The scattering length of the tail 1/r⁶ + 1/r⁸ outside a hard core in the s wave, bounded by its Born series

In the continuum in three dimensions, H = −∇² + g v(r) (ħ = 1, mass ½), with v(r) = 1/r⁶ + 1/r⁸ outside a hard core at r = 1, where the wavefunction vanishes. At zero energy and ℓ = 0 the radial function R approaches 1 − a/r. How tightly do N Born terms confine a at g = −19 and g = 500, and what changes with ℓ = 1?

Bounds are rounded outwards (lower ones down, upper ones up), as is the limit on the eigenvalues x, but coefficients in formulas go to the nearest. Percentages, except shares of μ, come from the printed numbers.

Expand r R = Σ(−g)ⁿfₙ from the free solution f₀ = r − 1. Later orders are bounded and solve −fₙ₊₁″ = v fₙ with fₙ₊₁(1) = 0. Then a = 1 + m₀g − m₁g² + m₂g³ − …, with mₙ = fₙ₊₁(∞).

v f₀ = 1/r⁵ − 1/r⁶ + 1/r⁷ − 1/r⁸
f₁ = 3/70 − 1/(12r³) + 1/(20r⁴) − 1/(30r⁵) + 1/(42r⁶)
m₀ = 3/70 ≈ 0.04285714
v f₁ = 3/(70r⁶) + 3/(70r⁸) − 1/(12r⁹) + 1/(20r¹⁰) − 7/(60r¹¹) + 31/(420r¹²) − 1/(30r¹³) + 1/(42r¹⁴)
f₂ = 62221/37837800 − 3/(1400r⁴) − 1/(980r⁶) + 1/(672r⁷) − 1/(1440r⁸) + 7/(5400r⁹) − 31/(46200r¹⁰) + 1/(3960r¹¹) − 1/(6552r¹²)
m₁ = 62221/37837800 ≈ 0.001644414
m₂ ≈ 0.00007573648, m₃ ≈ 3.582479×10⁻⁶, m₄ ≈ 1.703340×10⁻⁷, m₅ ≈ 8.107582×10⁻⁹, m₆ ≈ 3.859972×10⁻¹⁰

These are moments of a positive measure μ on the eigenvalues x of the Birman–Schwinger kernel K = √v (−∇²)⁻¹ √v, and a − 1 = ∫ g dμ/(1 + gx). Here Tr K = 31/420 ≈ 0.073810 and Tr K² = 15209/6306300 ≈ 0.0024117, which exceeds each x², so 0 < x < 1/20. For g > −20, Jensen's inequality for dμ shows that 1 + (3g/70)/(1 + 62221g/1621620) is below a for repulsion and above it for attraction. For x dμ it gives a ≤ 1 + 3g/70 − 0.00164441g²/(1 + 0.0460568g). For (1 − 20x)dμ, whose mean is (m₁ − 20m₂)/(m₀ − 20m₁) ≈ 0.0130089, it gives a ≥ 1 + 0.0134747g/(1 + 0.0130089g) + 0.0293825g/(1 + g/20). With m₀m₂ − m₁² ≈ 5.4175×10⁻⁷, m₀m₃ − m₁m₂ ≈ 2.8993×10⁻⁸ and m₁m₃ − m₂² ≈ 1.5506×10⁻¹⁰, the two-point Gauss rule sharpens the first formula to 1 + (3g/70 + 0.000649152g²)/(1 + 0.0535165g + 0.000286226g²). Decimals are shown rounded, while these formulas, the Born sums and the bounds use unrounded ones. The tables use such rules for N moments, fixing nodes at the ends of the range as needed (Radau, Lobatto), and gaps are relative to a − 1 as found by direct integration.

At g = −19 the sector has no bound state, since 19 < 20:
N | Born sum | lower | upper | gap
1 | 0.1857 | −15.29 | 0.19 | 227%
2 | −0.4079 | −11.69 | −2.00 | 142%
3 | −0.9274 | −10.51 | −4.56 | 87%
4 | −1.394 | −9.48 | −5.70 | 55%
5 | −1.816 | −7.08 | −5.8082 | 19%
6 | −2.197 | −5.94 | −5.81532 | 1.8%
7 | −2.542 | −5.8201 | −5.8155718 | 0.066%
Direct integration (uncertified) gives −5.8155802, so the four-term sum misses by 65% and the Gauss rule by 1.7%.

At g = 500 the series diverges, its radius being below m₀/m₁ ≈ 26.06:
N | Born sum | lower | upper | gap
1 | 22.43 | 1.82 | 22.5 | 925%
2 | −388.7 | 2.06 | 6.62 | 204%
3 | 9078 | 2.46 | 5.32 | 128%
4 | −214800 | 2.84 | 4.76 | 86%
5 | 5108000 | 2.88 | 3.52 | 29%
6 | −1.216×10⁸ | 3.166 | 3.50 | 15%
7 | 2.894×10⁹ | 3.172 | 3.267 | 4.2%
Direct integration (uncertified) gives 3.236, so the upper bound has 79% of the slack at N = 4.

With ℓ = 1, R approaches r − a/r², r²R = Σ(−g)ⁿfₙ, f₀ = r³ − 1 and −fₙ₊₁″ + 2fₙ₊₁′/r = v fₙ with fₙ₊₁(1) = 0:
v f₀ = 1/r³ + 1/r⁵ − 1/r⁶ − 1/r⁸
f₁ = 95/378 − 1/(4r) − 1/(18r³) + 1/(28r⁴) + 1/(54r⁶)
m₀ = 95/378 ≈ 0.2513228
v f₁ = 95/(378r⁶) − 1/(4r⁷) + 95/(378r⁸) − 11/(36r⁹) + 1/(28r¹⁰) − 1/(18r¹¹) + 41/(756r¹²) + 1/(54r¹⁴)
f₂ = 700087/204324120 − 95/(10584r⁴) + 1/(160r⁵) − 95/(20412r⁶) + 11/(2520r⁷) − 1/(2464r⁸) + 1/(1944r⁹) − 41/(98280r¹⁰) − 1/(9720r¹²)
m₁ = 700087/204324120 ≈ 0.003426355
m₂ ≈ 0.00009758912, m₃ ≈ 3.007908×10⁻⁶
Now Tr K = 41/756 ≈ 0.054233 and Tr K² = 22259/20432412 ≈ 0.0010894, so 0 < x < 1/30. For g > −30, 1 + 0.165168g/(1 + 0.00335740g) + 0.0861546g/(1 + g/30) ≤ a ≤ 1 + 95g/378 − 0.00342636g²/(1 + 0.0284819g). At g = −19 that is −6.82 ≤ a ≤ −6.47, around the integrated −6.654, a gap of 4.6% instead of 87%. The Gauss rule 1 + (95g/378 + 0.00485998g²)/(1 + 0.0329709g + 0.0000611996g²) gives a ≤ −6.634. Numerically, the largest x is 1/31.74 instead of 1/21.00, and its share of μ 38% instead of 77%.